Raising a lower bound with T1 and T2 operators, a few at a time: two C–H σ bonds and one empty orbital of the molecule C=CBC

The molecule C₃H₇B (SMILES C=CBC, with its heavy atoms numbered from the left). Bond lengths in Å: C4–H9, C4–H10 1.09. We keep 4 electrons in 5 delocalized RHF/cc-pVDZ orbitals, named by their main parts, and freeze the other 26. Filled in the mean field: 1 = σ(C4–H9) + σ(C4–H10), 2 = σ(C4–H9) − σ(C4–H10). Empty: 3 = p(B), 4 = σ*(C4–H9) + σ*(C4–H10), 5 = σ*(C4–H9) − σ*(C4–H10).

Let a_p and b_p remove an up and a down electron from orbital p, and E_pq = a_p†a_q + b_p†b_q. Then H = Σ h_pq E_pq + ½ Σ (pq|rs) (E_pq E_rs − δ_qr E_ps) is defined by these rounded integrals, with h_pq = h_qp and (pq|rs) = (qp|rs) = (rs|pq). Any others are set to zero. That can drop small repulsion integrals, apart from their mean field, which we add to h. With that and the rounding, this H is only a model of the active space. Energies are in millihartree.
h11 = −2248, h22 = −1967, h33 = −796, h44 = −1283, h55 = −1235, h12 = 6, h13 = −55, h14 = −222, h15 = 55, h23 = −55, h24 = −36, h25 = −107, h34 = 72, h35 = 44, h45 = 23
(11|11) = 598, (11|22) = 525, (11|33) = 249, (11|44) = 553, (11|55) = 516, (22|22) = 519, (22|33) = 258, (22|44) = 500, (22|55) = 514, (33|33) = 464, (33|44) = 253, (33|55) = 258, (44|44) = 572, (44|55) = 487, (55|55) = 573
(12|12) = 138, (13|13) = 8, (14|14) = 109, (15|15) = 55, (23|23) = 7, (24|24) = 67, (25|25) = 109, (34|34) = 11, (35|35) = 4, (45|45) = 76
(11|12) = −3, (11|13) = 27, (11|14) = 85, (11|15) = −21, (11|23) = 25, (11|24) = 7, (11|25) = 17, (11|34) = −22, (11|35) = −15, (11|45) = −14, (22|12) = −3, (22|13) = 20, (22|14) = 41, (22|15) = −9, (22|23) = 21, (22|24) = 12, (22|25) = 35, (22|34) = −22, (22|35) = −13, (33|12) = 10, (33|13) = −17, (33|14) = 19, (33|15) = −11, (33|23) = −18, (33|24) = 3, (33|25) = 34, (33|34) = 27, (33|35) = 13, (33|45) = 13, (44|12) = 51, (44|13) = 31, (44|14) = 71, (44|15) = −40, (44|23) = 29, (44|24) = −20, (44|25) = 28, (44|34) = −29, (44|35) = −20, (44|45) = 29, (55|12) = −58, (55|13) = 11, (55|14) = 57, (55|15) = 10, (55|23) = 13, (55|24) = 48, (55|25) = 47, (55|34) = −13, (55|35) = −7, (55|45) = −37
(12|13) = 16, (12|14) = −10, (12|15) = −38, (12|23) = 14, (12|24) = −54, (12|25) = 16, (12|34) = −15, (12|35) = −12, (12|45) = 88, (13|14) = −4, (13|15) = −6, (13|23) = 7, (13|24) = −11, (13|25) = −7, (13|34) = −7, (13|35) = −5, (13|45) = 10, (14|15) = −17, (14|23) = −5, (14|24) = 33, (14|25) = 68, (14|34) = 11, (14|35) = 5, (14|45) = −15, (15|23) = −7, (15|24) = 42, (15|25) = −36, (15|34) = 7, (15|35) = 4, (15|45) = −34, (23|24) = −12, (23|25) = −6, (23|34) = −7, (23|35) = −4, (23|45) = 9, (24|25) = 11, (24|34) = 14, (24|35) = 8, (24|45) = −43, (25|34) = 7, (25|35) = 4, (25|45) = 26, (34|35) = 6, (34|45) = −12, (35|45) = −8

E₀ is the lowest energy of this finite-basis H for 4 electrons with total spin 0. ⟨H⟩ is linear in the moments γ_pq = ⟨E_pq⟩ and Γ(pq|rs) = ⟨E_pq E_rs⟩ − δ_qr γ_ps, the spin-free one- and two-electron reduced density matrices (RDMs). As H is real, we can take the state to be real, with γ_pq = γ_qp and Γ(pq|rs) = Γ(rs|pq) = Γ(qp|sr). Minimizing ⟨H⟩ over all values of the moments that meet a chosen set of necessary conditions is a semidefinite program, and gives a lower bound (the variational 2-RDM method, or bootstrap).

Our operators are the excitations E_pq, the triplet excitations M_pq = √6 b_p†a_q, the singlet pairs S_pq = b_q a_p + b_p a_q, the triplet pairs T_pq = √6 a_q a_p, the hole pairs S† and T†, and c_p = √2 a_p and c†. The square roots only clear fractions. Averaging a state over all directions of its spin leaves γ and Γ unchanged, so we always do so, for trial states too. Then γ and Γ determine the averages of our operators' products, through ⟨a_p†a_q⟩ = γ_pq/2, ⟨a_p†b_r†b_s a_q⟩ = [2Γ(pq|rs) + Γ(ps|rq)]/6 and ⟨a_p†a_r†a_s a_q⟩ = [Γ(pq|rs) − Γ(ps|rq)]/6, and the same with a and b exchanged.

The N-representability conditions that we impose are:
- Sum rules, two for the number of electrons and one for the total spin: Σ γ_pp = 4, Σ_r Γ(pq|rr) = 3γ_pq and Σ_r Γ(pr|rq) = 0.
- The square O†O has ⟨O†O⟩ ≥ 0 for every real combination O of the operators in a chosen basis, so that their moment matrix ⟨A†B⟩ is positive semidefinite. It has a block for each type of operator, and the constant 1 counts as type E. Complete blocks give the P (S, T), Q (S†, T†) and G (E, M) conditions.

For a cubic operator O, the three-body terms cancel in the anticommutator {O†, O} = O†O + OO†, which we take as its square. So ⟨{O†, O}⟩ ≥ 0 is one more condition on the same moments (Erdahl). Cubic operators in the basis get blocks of their own, with entries ⟨{A†, B}⟩. The blocks Ec and Ma hold the products E_pq c_r (spin 1/2) and M_pq a_r (spin 3/2), and if complete they give the T2 condition. Sc and Ta hold S_pq c_r (spin 1/2) and T_pq a_r (spin 3/2), and give T1. Not all are independent, as S_pq c_r + S_qr c_p + S_rp c_q = 0. As in the T2′ condition, block Ec can also take linear operators L′ and L″, through ⟨(O + L′)†(O + L′) + (O + L″)(O + L″)†⟩ ≥ 0.

This H is small enough to diagonalize, so we do that first. To make a trial state, we take the main kets of the exact lowest state, and optimize and round their amplitudes. This trial state, which we don't normalize, gives an upper bound. In its kets, pq creates the singlet pair a_p†b_q† + a_q†b_p†, and pp creates a_p†b_p†.
ψ = 1000|11 22⟩ − 67|11 55⟩ − 57|22 44⟩ − 41|11 44⟩ + 30|12 45⟩ − 27|22 55⟩ − 22|12 55⟩ + 20|12 44⟩ + 11|11 34⟩ − 9|12 34⟩ + 9|22 45⟩ − 8|14 25⟩ + 8|44 55⟩ + 6|11 35⟩ − 6|11 45⟩ − 5|11 33⟩ − 5|12 35⟩ + 4|12 33⟩ − 4|14 23⟩ − 4|22 33⟩ + 3|13 22⟩ + 3|22 34⟩ + 3|22 35⟩ + |14 55⟩ − |34 55⟩ − |35 44⟩
Its energy is U ≈ −5519.132, and its correlation energy, counted from its first ket, is 30. The orbitals hold 1.98, 1.98, 0.00, 0.02 and 0.02 electrons. By the gap we mean U minus the lower bound, and by a gain or loss a rise or fall of the lower bound. We also use E₀ to judge our progress and decide when to stop.

We start with every linear and quadratic operator in the basis. The bound is then −5520.018.

At each step we look for single operators or small groups that would rule out the current minimizer, and shortlist them, mainly by cheap estimates that use ψ. We try each candidate by solving again, and keep the one that raises the bound most per operator. Those that we show or work through are picked afterwards: the winner, and a sample that favours large gains and violations. Choices are made before rounding, and ties or very near ties are broken arbitrarily. Gains, losses and computed bounds follow from the rounded gaps, so a very small gain or loss shows as zero. Moments, matrix entries, weights and other diagnostics are each rounded from unrounded values, so they can disagree in the last digits, or show as zero when small. Numbers are computed in floating point unless they are called proved. Proved bounds are rounded outwards, and the windows between them come from the printed numbers, as do percentages. By the minimizer we mean the optimal moments, taken near their analytic centre if they aren't unique.

The dual solution is a certificate: it writes ⟨H⟩ as the bound plus nonnegative terms, such as weighted squares. A term's slack is its value in ψ, so the slacks add up to the gap and show where the bound, or ψ, falls short. In a tight certificate, an operator's square can therefore have a large weight only if the operator nearly annihilates ψ. A certificate's split into squares isn't unique, so squares that we quote in different places can come from different splits. In tables, O combines the new operators, and perhaps some already in the basis, so that its square has a negative average at the minimizer.

Step 1. The gap is 0.886. We try 22 candidates, and show 8.
Terms with most slack, taking at most one from each block: the square of E12 + 0.81 E45 − 0.51 E55 + 0.67 + … with weight 205 has 0.36; the square of M53 − 0.73 M12 + 0.66 M55 − 0.63 M45 + … with weight 20 has 0.14.
add | O | ⟨{O†, O}⟩ | in ψ | gain
M41a4, M51a5, M52a4 | M51a5 + 0.9 M52a4 − 0.7 M41a4 | −0.0085 | 0.0017 | 0.223
M41a5, M42a4 | M42a4 + 0.6 M41a5 | −0.0030 | 0.0015 | 0.167
M41a5, M42a4, M52a5 | M42a4 + 0.9 M41a5 − 0.8 M52a5 | −0.0087 | 0.0022 | 0.190
M51a5, M52a4 | M51a5 + 0.6 M52a4 | −0.0034 | 0.00088 | 0.188
S14c5, S44c2, S45c1 | S45c1 − 0.7 S14c5 + 0.7 S44c2 | −0.0073 | 0.0022 | 0.269
S25c4, S45c2, S55c1 | S45c2 − 0.7 S25c4 + 0.7 S55c1 | −0.0068 | 0.0034 | 0.172
S44c2, S45c1 | S45c1 + 0.5 S44c2 | −0.0035 | 0.00084 | 0.128
S45c2, S55c1 | S45c2 + 0.5 S55c1 | −0.0032 | 0.0014 | 0.093
We keep M51a5 and M52a4. Since M52a4 takes an electron from the nearly empty orbital 4, and its adjoint takes an electron from the nearly empty orbital 5, both nearly annihilate ψ, and its square averages to only 0.051 there. The new certificate has M52a4 in the square of M51a5 + 0.6 M52a4, with weight 90, and its cross terms with M52a4 supply 109 of the coefficient 176 of Γ(12|54) in ⟨H⟩.

Step 2. The gap is 0.698. We try 46 candidates, and show 8.
The minimizer has Γ(45|54) = 0.0026 (0.0045 in ψ; coefficient 76 in ⟨H⟩, counting every term with this moment) and Γ(14|41) = −0.0042 (−0.0052 in ψ; coefficient 109 in ⟨H⟩). For A = M41a4, B = M52a4 and C = M51a5,
⟨{A†, A}⟩ = 3γ44 − Γ(11|44) − 2Γ(14|41) − 3Γ(44|44) = 0.0105
⟨{A†, B}⟩ = −2Γ(12|54) − Γ(14|52) = 0.0240, ⟨{B†, B}⟩ = 3γ55 + Γ(22|44) − 2Γ(22|55) − Γ(24|42) − Γ(25|52) − 2Γ(44|55) − Γ(45|54) = 0.0497
⟨{A†, C}⟩ = −Γ(44|55) − 2Γ(45|54) = −0.0124, ⟨{B†, C}⟩ = Γ(12|54) − Γ(14|52) = −0.0301, ⟨{C†, C}⟩ = 3γ55 − Γ(11|55) − 2Γ(15|51) − 3Γ(55|55) = 0.018
So O = A − 0.9B − 0.7C has ⟨{O†, O}⟩ = −0.0042, against 0.0021 in ψ.
Adding M41a4 gains 0.035.
Other candidates:
add | O | ⟨{O†, O}⟩ | in ψ | gain
M31a3 | M51a5 + 0.7 M31a3 + 0.6 M52a4 | −0.0022 | 0.00089 | 0.114
M41a4, M42a5, M52a5 | M41a4 − 0.8 M42a5 − 0.8 M52a4 + 0.7 M52a5 | −0.0066 | 0.0028 | 0.214
M41a5, M42a4, M51a4 | M41a5 + M42a4 + 0.9 M51a4 − 0.7 M51a5 | −0.010 | 0.0028 | 0.227
M41a5, M42a5 | M42a5 + 0.9 M52a4 + 0.8 M51a5 − 0.5 M41a5 | −0.0073 | 0.0020 | 0.165
M42a5, M52a5 | M42a5 + M52a4 + 0.9 M51a5 − 0.9 M52a5 | −0.0091 | 0.0024 | 0.205
M44a5 | M51a5 + 0.6 M52a4 + 0.5 M44a5 | −0.00029 | 0.0014 | 0.002
S44c2, S45c1 | S45c1 + 0.5 S44c2 | −0.0018 | 0.00084 | 0.023
We keep M31a3.

Step 3. The gap is 0.584. We try 38 candidates, and show 7.
Terms with most slack: the square of E12 + 0.74 E45 − 0.63 E55 + 0.88 + … with weight 135 has 0.18; the square of M55 + 0.85 M53 − 0.77 M15 − 0.66 M24 + … with weight 19 has 0.09; the square of M51a5 + 0.61 M52a4 + 0.43 M31a3 with weight 124 has 0.09.
The minimizer has Γ(44|55) = 0.0076 (0.0052 in ψ) and Γ(55|55) = 0.0134 (0.0123 in ψ). For A = M42a5, B = M52a5, C = M41a4 and D = M52a4,
⟨{A†, A}⟩ = 3γ44 − 2Γ(22|44) + Γ(22|55) − Γ(24|42) − Γ(25|52) − 2Γ(44|55) − Γ(45|54) = 0.0178
⟨{A†, B}⟩ = 3γ45 − 2Γ(22|45) − Γ(24|52) − 3Γ(45|55) = 0.0102, ⟨{B†, B}⟩ = 3γ55 − Γ(22|55) − 2Γ(25|52) − 3Γ(55|55) = 0.0106
⟨{A†, C}⟩ = Γ(12|45) − Γ(15|42) = −0.0088, ⟨{B†, C}⟩ = 0, ⟨{C†, C}⟩ = 3γ44 − Γ(11|44) − 2Γ(14|41) − 3Γ(44|44) = 0.0117
⟨{A†, D}⟩ = −3Γ(45|45) = −0.0210, ⟨{B†, D}⟩ = Γ(22|45) − Γ(24|52) − 3Γ(45|55) = 0.0026, ⟨{C†, D}⟩ = −2Γ(12|54) − Γ(14|52) = 0.0247, ⟨{D†, D}⟩ = 3γ55 + Γ(22|44) − 2Γ(22|55) − Γ(24|42) − Γ(25|52) − 2Γ(44|55) − Γ(45|54) = 0.0492
So O = A − B − 0.9C + 0.9D has ⟨{O†, O}⟩ = −0.0093, against 0.0027 in ψ.
Adding M41a4, M42a5 and M52a5 gains 0.197, and separately they gain 0.007, 0.020 and 0.041.
Other candidates:
add | O | ⟨{O†, O}⟩ | in ψ | gain
M24a5 | M51a5 + 0.7 M52a4 + 0.4 M31a3 + 0.01 M24a5 | −0.00035 | 0.00093 | 0.033
M42a5, M51a4, M52a5 | M42a5 + 0.7 M52a4 + 0.6 M51a4 − 0.5 M52a5 | −0.0053 | 0.0019 | 0.224
M42a5, M52a5 | M42a5 − M52a5 + 0.9 M52a4 + 0.8 M51a5 | −0.010 | 0.0017 | 0.192
M52a5 | M51a5 + 0.6 M52a4 − 0.2 M52a5 | −0.00026 | 0.00054 | 0.041
M54a5 | M51a5 + 0.6 M52a4 + 0.6 M54a5 + 0.4 M31a3 | −0.00046 | 0.0011 | 0.003
S15c4, S44c2 | S15c4 − 0.2 S44c2 | −0.0014 | 0.00053 | 0.017
We keep M42a5 and M52a5. Since M42a5 takes an electron from the nearly empty orbital 5, and its adjoint takes an electron from the nearly empty orbital 4, both nearly annihilate ψ, and its square averages to only 0.020 there. The new certificate has M42a5 in the square of M51a5 + 0.69 M52a4 + 0.4 M31a3 − 0.31 M52a5 + 0.25 M42a5, with weight 129, and its cross terms with M42a5 supply 20 of the coefficient 22 of Γ(24|52) in ⟨H⟩.

Step 4. The gap is 0.392. We try 41 candidates, and show 8.
Terms with most slack: the square of E12 − 0.96 E24 − 0.88 E15 + 0.97 + … with weight 84 has 0.10; the square of M51a5 + 0.69 M52a4 + 0.4 M31a3 − 0.31 M52a5 + … with weight 129 has 0.08; the square of T14 + 0.99 T25 + 0.45 T24 − 0.28 T23 + … with weight 94 has 0.042.
The minimizer has Γ(55|55) = 0.0132 (0.0123 in ψ) and Γ(15|52) = −0.00419 (−0.00453 in ψ; coefficient −72 in ⟨H⟩). For A = M11a2, B = M51a5 and C = M52a4,
⟨{A†, A}⟩ = 3γ11 − 3Γ(11|11) − Γ(11|22) − 2Γ(12|21) = 0.0008
⟨{A†, B}⟩ = −Γ(12|55) − 2Γ(15|52) = 0.00019, ⟨{B†, B}⟩ = 3γ55 − Γ(11|55) − 2Γ(15|51) − 3Γ(55|55) = 0.0176
⟨{A†, C}⟩ = Γ(11|45) + 2Γ(14|51) = −0.0025, ⟨{B†, C}⟩ = Γ(12|54) − Γ(14|52) = −0.0296, ⟨{C†, C}⟩ = 3γ55 + Γ(22|44) − 2Γ(22|55) − Γ(24|42) − Γ(25|52) − 2Γ(44|55) − Γ(45|54) = 0.0508
So O = A + B + 0.6C has ⟨{O†, O}⟩ = −0.0015, against 0.00078 in ψ.
Adding M11a2 gains 0.040.
Other candidates:
add | O | ⟨{O†, O}⟩ | in ψ | gain
M14a5 | M51a5 + 0.6 M52a4 + 0.4 M31a3 − 0.005 M14a5 | −0.000058 | 0.00059 | 0.005
M21a2 | M21a2 + 0.8 M42a5 − 0.6 M52a5 − 0.3 M51a5 | −0.0010 | 0.0012 | 0.005
M24a5 | M42a5 − 0.8 M52a5 − 0.5 M51a5 − 0.015 M24a5 | −0.00028 | 0.00034 | 0.005
M41a4 | M51a5 + 0.6 M31a3 + 0.4 M41a4 + 0.4 M52a4 | −0.00023 | 0.00038 | 0.005
M51a4 | M51a4 + 0.8 M42a5 + 0.8 M52a4 | −0.0027 | 0.0028 | 0.032
S11c5, S14c2, S25c1 | S14c2 − 0.4 S11c5 − 0.3 S25c1 | −0.0016 | 0.00026 | 0.026
S14c5, S44c2 | S14c5 − 0.35 S44c2 | −0.00071 | 0.00072 | 0.005
We keep M11a2.

Step 5. The gap is 0.352. We try 44 candidates, and show 12.
(a) The minimizer has Γ(22|55) = 0.0087 (0.0100 in ψ) and Γ(14|52) = 0.01221 (0.01187 in ψ; coefficient 136 in ⟨H⟩). For A = M21a2, B = M51a5 and C = M52a4,
⟨{A†, A}⟩ = 3γ22 − Γ(11|22) − 2Γ(12|21) − 3Γ(22|22) = 0.0005
⟨{A†, B}⟩ = −Γ(22|55) − 2Γ(25|52) = −0.0030, ⟨{B†, B}⟩ = 3γ55 − Γ(11|55) − 2Γ(15|51) − 3Γ(55|55) = 0.0180
⟨{A†, C}⟩ = Γ(12|54) + 2Γ(14|52) = 0.0066, ⟨{B†, C}⟩ = Γ(12|54) − Γ(14|52) = −0.0300, ⟨{C†, C}⟩ = 3γ55 + Γ(22|44) − 2Γ(22|55) − Γ(24|42) − Γ(25|52) − 2Γ(44|55) − Γ(45|54) = 0.0513
So O = A − 0.6B − 0.45C has ⟨{O†, O}⟩ = −0.0012, against 0.00094 in ψ.
Adding M21a2 gains 0.013.
(b) The minimizer has Γ(44|55) = 0.0071 (0.0052 in ψ) and Γ(55|55) = 0.0130 (0.0123 in ψ). For A = M42a5, B = M52a5, C = M52a4 and D = M23a5,
⟨{A†, A}⟩ = 3γ44 − 2Γ(22|44) + Γ(22|55) − Γ(24|42) − Γ(25|52) − 2Γ(44|55) − Γ(45|54) = 0.01713
⟨{A†, B}⟩ = 3γ45 − 2Γ(22|45) − Γ(24|52) − 3Γ(45|55) = 0.01082, ⟨{B†, B}⟩ = 3γ55 − Γ(22|55) − 2Γ(25|52) − 3Γ(55|55) = 0.01226
⟨{A†, C}⟩ = −3Γ(45|45) = −0.01889, ⟨{B†, C}⟩ = Γ(22|45) − Γ(24|52) − 3Γ(45|55) = 0.00091, ⟨{C†, C}⟩ = 3γ55 + Γ(22|44) − 2Γ(22|55) − Γ(24|42) − Γ(25|52) − 2Γ(44|55) − Γ(45|54) = 0.0513
⟨{A†, D}⟩ = −3Γ(23|24) = −0.077, ⟨{B†, D}⟩ = −3Γ(23|25) = −0.035, ⟨{C†, D}⟩ = 0, ⟨{D†, D}⟩ = 3γ22 − 2Γ(22|33) − 2Γ(22|55) − Γ(23|32) − Γ(25|52) + Γ(33|55) − Γ(35|53) = 5.92
So O = A − 0.9B + 0.4C + 0.01D has ⟨{O†, O}⟩ = −0.00029, against 0.0011 in ψ.
Adding M23a5 gains 0.024.
Gains from other candidates: M21a4 → 0.005; M23a4 → 0.004; M32a5 → 0.004; M41a3 → 0.018; M41a4 → 0.013; M41a5 → 0.012; M41a5 and M42a4 → 0.032; M42a4 → 0.014; M42a4 and M51a4 → 0.027; S11c5, S14c2 and S15c2 → 0.018.
We keep M23a5. The new certificate has M23a5 in the square of M51a5 + 0.7 M52a4 + 0.37 M31a3 + 0.005 M23a5 + …, with weight 139, and its cross terms with M23a5 supply −2.1 of the coefficient −14 of Γ(13|25) in ⟨H⟩.

Step 6. The gap is 0.328. We try 47 candidates, and show 9.
Slack in each block or other part of the certificate, leaving out any that rounds to zero: E 0.160, M 0.024, S 0.026, S† 0.010, T 0.046, Ma 0.062.
The minimizer has Γ(44|55) = 0.0069 (0.0052 in ψ) and Γ(11|45) = 0.0033 (0.0027 in ψ; coefficient −28 in ⟨H⟩). For A = M11a2, B = M42a5, C = M41a5 and D = M52a4,
⟨{A†, A}⟩ = 3γ11 − 3Γ(11|11) − Γ(11|22) − 2Γ(12|21) = 0.00069
⟨{A†, B}⟩ = Γ(11|45) + 2Γ(14|51) = −0.00180, ⟨{B†, B}⟩ = 3γ44 − 2Γ(22|44) + Γ(22|55) − Γ(24|42) − Γ(25|52) − 2Γ(44|55) − Γ(45|54) = 0.0174
⟨{A†, C}⟩ = −Γ(12|54) − 2Γ(14|52) = −0.00652, ⟨{B†, C}⟩ = −2Γ(12|44) + Γ(12|55) − Γ(14|42) − Γ(15|52) = 0.02352, ⟨{C†, C}⟩ = 3γ44 − 2Γ(11|44) + Γ(11|55) − Γ(14|41) − Γ(15|51) − 2Γ(44|55) − Γ(45|54) = 0.0520
⟨{A†, D}⟩ = Γ(11|45) + 2Γ(14|51) = −0.0018, ⟨{B†, D}⟩ = −3Γ(45|45) = −0.0189, ⟨{C†, D}⟩ = 0, ⟨{D†, D}⟩ = 3γ55 + Γ(22|44) − 2Γ(22|55) − Γ(24|42) − Γ(25|52) − 2Γ(44|55) − Γ(45|54) = 0.051
So O = A − 0.8B + 0.5C − 0.2D has ⟨{O†, O}⟩ = −0.00092, against 0.0018 in ψ.
Adding M41a5 gains 0.010.
Other candidates:
add | O | ⟨{O†, O}⟩ | in ψ | gain
M13a4 | M11a2 + 0.2 M52a5 − 0.05 M51a5 − 0.005 M13a4 | −0.00012 | 0.00022 | 0.006
M21a2 | M21a2 − 0.5 M51a5 − 0.4 M52a4 | −0.0010 | 0.00079 | 0.011
M31a4 | M11a2 + 0.3 M52a5 − 0.1 M42a5 − 0.07 M31a4 | −0.000063 | 0.00031 | 0.004
M41a4 | M51a5 + 0.7 M31a3 + 0.5 M41a4 + 0.33 M52a4 | −0.00042 | 0.00034 | 0.011
M42a3 | M42a5 − M52a5 + 0.9 M52a4 + 0.85 M51a5 − 0.1 M42a3 + 0.01 M23a5 | −0.00026 | 0.0011 | 0.014
M51a3 | M51a5 + 0.6 M52a4 + 0.4 M11a2 + 0.3 M31a3 − 0.1 M51a3 + 0.006 M23a5 | −0.00011 | 0.00028 | 0.012
S11c5, S14c2, S25c1 | S14c2 − 0.4 S11c5 − 0.3 S25c1 | −0.0010 | 0.00026 | 0.016
S14c5, S24c5, S44c2 | S14c5 − 0.3 S44c2 − 0.22 S24c5 | −0.00061 | 0.00056 | 0.011
We keep M42a3. The new certificate has M42a3 in the square of M51a5 + 0.7 M52a4 + 0.32 M31a3 + 0.17 M11a2 − 0.06 M42a3 + …, with weight 145, and its cross terms with M42a3 supply −6.1 of the coefficient −8 of Γ(13|41) in ⟨H⟩.

Step 7. The gap is 0.314. We try 44 candidates.
As a check, we then solve for each operator not yet in block Ma, with these gains: M11a3 → 0.000; M11a4 → 0.001; M11a5 → 0.001; M12a3 → 0.000; M12a4 → 0.000; M12a5 → 0.004; M13a4 → 0.003; M13a5 → 0.001; M14a5 → 0.001; M21a2 → 0.013; M21a3 → 0.000; M21a4 → 0.005; M21a5 → 0.003; M22a3 → 0.000; M22a4 → 0.004; M22a5 → 0.002; M23a4 → 0.001; M24a5 → 0.007; M31a2 → 0.001; M31a4 → 0.002; M31a5 → 0.000; M32a3 → 0.006; M32a4 → 0.002; M32a5 → 0.009; M33a4 → 0.000; M33a5 → 0.001; M34a5 → 0.000; M41a2 → 0.000; M41a3 → 0.004; M41a4 → 0.013; M41a5 → 0.013; M42a4 → 0.006; M43a4 → 0.000; M43a5 → 0.001; M44a5 → 0.002; M51a2 → 0.001; M51a3 → 0.003; M51a4 → 0.009; M52a3 → 0.002; M53a4 → 0.000; M53a5 → 0.001; M54a5 → 0.003.
The best of these is also the best of our candidates. We keep M41a5.

Step 8. The gap is 0.301. We try 45 candidates, and show 8.
add | O | ⟨{O†, O}⟩ | in ψ | gain
M11a4, M21a4, M42a4 | M11a2 + 0.6 M42a4 + 0.5 M41a5 − 0.3 M21a4 + 0.2 M11a4 − 0.2 M42a5 | −0.00077 | 0.0014 | 0.015
M13a4 | M11a2 + 0.2 M52a5 − 0.06 M51a5 − 0.005 M13a4 | −0.00010 | 0.00022 | 0.004
M24a5 | M51a5 − 0.6 M42a5 + 0.5 M31a3 + 0.5 M52a4 + 0.2 M41a5 + 0.016 M24a5 | −0.00038 | 0.00021 | 0.014
M31a4 | M11a2 + 0.16 M41a5 − 0.1 M31a4 − 0.1 M42a5 | −0.000091 | 0.00023 | 0.005
M32a3 | M11a2 − 0.5 M32a3 + 0.2 M41a5 − 0.13 M42a5 − 0.1 M42a3 | −0.00025 | 0.00021 | 0.008
M42a4 | M11a2 + 0.7 M42a4 + 0.6 M41a5 + 0.4 M31a3 − 0.2 M42a5 | −0.00060 | 0.00049 | 0.008
M51a3 | M11a2 + 0.26 M52a5 − 0.1 M51a3 + 0.07 M42a3 − 0.06 M51a5 + 0.004 M23a5 | −0.000052 | 0.00022 | 0.003
M54a5 | M54a5 − 0.9 M52a5 + 0.8 M42a5 + 0.7 M52a4 + 0.6 M51a5 | −0.00079 | 0.0022 | 0.004
We keep M24a5.

Step 9. The gap is 0.287. We try 47 candidates, and show 6.
Gains from some candidates: M21a2 → 0.003; M21a2, M32a4, M32a5, M41a4 and M51a3 → 0.047; M21a5 → 0.002; M22a5 → 0.002; M32a5 → 0.007; S14c5, S15c4, S22c5, S25c4 and S55c1 → 0.009.
A larger group can help where its members can't. So when progress is slow, we may also add many of a block's operators at once, and repeatedly drop those that the certificate needs least. Of the groups along the way that are small enough for one step (never over 14) and keep over 15% of the gain that the pruning starts with, we take the one that gains most per operator. Blocks that are hardly violated or lack fewer than four operators are left out. A dash means that the operators added gain too little to be worth pruning, or that pruning left no such group. In block Ec the pruning starts from only 64 of the missing operators.
block | lowest eigenvalue if complete | missing operators | gain from all | group left by pruning | its gain | per operator
Ec | −0.0021 | 135 | 0.263 | – | – | –
Ma | −0.0021 | 40 | 0.235 | M13a4, M23a4, M42a4, M51a4 | 0.051 | 0.013
Sc | −0.0022 | 50 | 0.226 | – | – | –
We keep M13a4, M23a4, M42a4 and M51a4.

Step 10. The gap is 0.236. We try 46 candidates, and show 5.
Terms with most slack: the square of E24 + 0.86 E15 − 0.38 E12 − 0.32 E25 + … with weight 178 has 0.06; the square of T25 + 0.82 T14 + 0.32 T24 − 0.19 T15 + … with weight 106 has 0.031; the square of M42a4 + 0.82 M41a5 + 0.54 M52a4 + 0.46 M51a5 + … with weight 68 has 0.025.
Gains from some candidates: M21a2 → 0.007; M22a4 → 0.002; M41a3 → 0.005; M51a3 → 0.002; M54a5 → 0.006.
We again add many operators at once and prune them. In block Ec the pruning starts from only 64 of the missing operators.
block | lowest eigenvalue if complete | missing operators | gain from all | group left by pruning | its gain | per operator
Ec | −0.0016 | 135 | 0.212 | – | – | –
Ma | −0.0017 | 36 | 0.184 | M13a5, M14a5, M21a5, M22a4, M31a4, M32a4, M32a5, M41a3, M51a3, M52a3 | 0.087 | 0.0087
Sc | −0.0018 | 50 | 0.175 | – | – | –
We keep M13a5, M14a5, M21a5, M22a4, M31a4, M32a4, M32a5, M41a3, M51a3 and M52a3.

Step 11. The gap is 0.149. We try 31 candidates, and show 5.
Terms with most slack: the square of E24 + 0.69 E15 + 0.34 E14 − 0.24 E12 + … with weight 222 has 0.051.
add | O | ⟨{O†, O}⟩ | in ψ | gain
M11a4 | M22a4 + 0.9 M11a4 − 0.9 M52a5 + 0.4 M41a5 + 0.2 M21a5 − 0.1 M31a4 | −0.00041 | 0.00061 | 0.005
M21a2 | M21a2 − 0.13 M52a4 − 0.1 M42a4 − 0.04 M32a4 − 0.006 M23a4 | −0.00018 | 0.000076 | 0.017
M22a5 | M11a2 − 0.7 M22a4 − 0.53 M21a5 + 0.4 M22a5 + 0.3 M52a5 − 0.004 M13a4 | −0.00025 | 0.00073 | 0.005
M41a4 | M41a4 + 0.8 M51a5 + 0.5 M31a3 + 0.1 M32a4 + 0.1 M32a5 + 0.006 M23a4 | −0.00011 | 0.000056 | 0.017
M44a5 | M52a5 + 0.5 M44a5 − 0.46 M41a5 − 0.34 M22a4 − 0.2 M21a5 + 0.1 M31a4 | −0.00014 | 0.00079 | 0.008
We keep M21a2. The new certificate has M21a2 in the square of M21a2 + 0.62 M31a3 + 0.59 M52a5 − 0.56 M41a5 + …, with weight 77.

Step 12. The gap is 0.132. We try 29 candidates, and show 4.
add | O | ⟨{O†, O}⟩ | in ψ | gain
M11a4 | M51a5 + 0.9 M11a4 + 0.75 M22a4 + 0.6 M52a4 − 0.2 M52a5 − 0.1 M41a3 | −0.00037 | 0.00073 | 0.011
M11a4, M44a5, M54a5 | M54a5 − 0.8 M52a5 − 0.6 M44a5 + 0.35 M41a5 − 0.25 M11a4 + 0.24 M21a5 | −0.00017 | 0.00052 | 0.016
M12a5 | (no short one found with round coefficients and a sizeable violation) | – | – | 0.016
M44a5, M54a5 | M54a5 − 0.9 M52a5 − 0.7 M44a5 + 0.4 M21a5 + 0.4 M22a4 + 0.4 M41a5 | −0.00040 | 0.00067 | 0.014
We keep M12a5. The new certificate has M12a5 in the square of M42a5 + 0.63 M52a4 + 0.56 M42a4 − 0.23 M32a5 + 0.21 M12a5 + …, with weight 48, and its cross terms with M12a5 supply 9.4 of the coefficient 40 of Γ(13|22) in ⟨H⟩.

Step 13. The gap is 0.116. We try 28 candidates, and show 4.
add | O | ⟨{O†, O}⟩ | in ψ | gain
M11a4 | M51a5 + 0.9 M11a4 + 0.8 M22a4 + 0.6 M52a4 − 0.2 M52a5 − 0.1 M41a3 | −0.00033 | 0.00073 | 0.010
M11a4, M22a5, M54a5 | M51a5 + M54a5 + 0.6 M52a4 + 0.2 M11a4 − 0.2 M52a5 + 0.1 M22a5 | −0.00020 | 0.0012 | 0.027
M11a4, M43a5, M54a5 | M54a5 + 0.9 M51a5 + 0.5 M52a4 + 0.18 M11a4 − 0.18 M52a5 − 0.1 M43a5 | −0.00028 | 0.0010 | 0.013
M54a5 | M54a5 + 0.9 M51a5 + 0.66 M52a4 − 0.5 M52a5 + 0.3 M42a5 + 0.1 M21a5 | −0.00011 | 0.0012 | 0.007
We keep M11a4.

Step 14. The gap is 0.106. We try 25 candidates, and show 1.
Slack by part: E 0.047, M 0.011, S 0.011, S† 0.005, T 0.004, Ma 0.028.
Terms with most slack: the square of E14 + 0.69 E25 − 0.33 E15 − 0.47 + … with weight 217 has 0.030; the square of M51a5 + 0.92 M52a4 + 0.81 M42a5 + 0.49 M42a4 + … with weight 41 has 0.010; the square of M14 + 0.94 M15 + 0.84 M43 + 0.82 M24 + … with weight 14 has 0.006.
add | O | ⟨{O†, O}⟩ | in ψ | gain
M22a5 | (no short one found with round coefficients and a sizeable violation) | – | – | 0.016
We keep M22a5.

Step 15. The gap is 0.090. We try 24 candidates, and show 1.
add | O | ⟨{O†, O}⟩ | in ψ | gain
M51a2 | (no short one found with round coefficients and a sizeable violation) | – | – | 0.008
We keep M51a2.

With 29 operators added, the bound is −5519.214 and the gap is 0.082. We stop here, because little is left to gain in this way.

Gains from completing one block: Ec → 0.058; Ma → 0.030; Sc → 0.025; Ta → 0.000.
Completing every cubic block would leave a gap of 0.024.

A cheaper search takes the candidate with the highest score per operator at each step, without trying the others. Let −v be the lowest eigenvalue that the candidate's block would have at the minimizer, and s the average in ψ of that eigenvector's square. To offset the factors √6, we divide the violations in blocks Ma and Ta by 1.5 before comparing them. From the same start, each score picks up to 14 operators, and stops sooner if it finds no candidate that fits. These are its picks, and the gap after each:
By the violation v: S44c2 and S45c1 → 0.758; S14c5 → 0.617; S55c1 and S55c2 → 0.451; S34c2 → 0.406; S25c4 → 0.392; S25c3 → 0.377; S13c4 → 0.343; S44c1 → 0.340; S15c2 and S25c1 → 0.332; S11c4 and S22c5 → 0.318.
By the relative violation v/(v + s): S44c2 and S45c1 → 0.758; S14c5 → 0.617; S24c5 → 0.595; S44c1 → 0.583; S55c1 → 0.564; S55c2 → 0.447; S23c5 → 0.415; S13c5 → 0.398; S34c2 → 0.343; S34c1 → 0.310; S22c1 → 0.302; S45c2 → 0.279; S25c3 → 0.267.
By their product v²/(v + s): S44c2 and S45c1 → 0.758; S14c5 → 0.617; S55c1 and S55c2 → 0.451; S13c5, S23c5, S24c5 and S25c4 → 0.396; S34c2 → 0.344; S35c2 → 0.306; S11c4, S15c2 and S22c5 → 0.294.
The search above, which also added many operators at once and pruned them, left 0.236 after 14 operators.

The sum-of-squares certificate for the conditions that we chose, rounded to rational numbers and verified in exact arithmetic, proves E₀ ≥ −5519.215. These are some of its main squares:
weight | operator | slack
185 | M21a2 + 0.64 M31a3 + 0.4 M51a5 − 0.25 M52a3 + … | 0.004
128 | M51a5 + 0.55 M42a4 + 0.5 M52a4 + 0.33 M11a2 + … | 0.005
88 | M42a5 − 0.44 M41a5 − 0.31 M51a4 + 0.22 M22a4 + … | 0.005
57 | M52a5 + 0.54 M41a3 + 0.49 M11a2 + 0.41 M52a3 + … | 0.003
43 | M51a4 + 0.78 M42a3 + 0.44 M51a3 + 0.39 M52a4 + … | 0.005
27 | M41a3 + 0.72 M52a3 − 0.63 M32a5 + 0.57 M42a4 + … | 0.003

With the trial state, we have proved −5519.215 ≤ E₀ ≤ −5519.131, a window of 0.084, or 0.28% of ψ's correlation energy. Our earlier diagonalization gave E₀ ≈ −5519.154, so the lower bound is off by 0.061 and the upper by 0.023.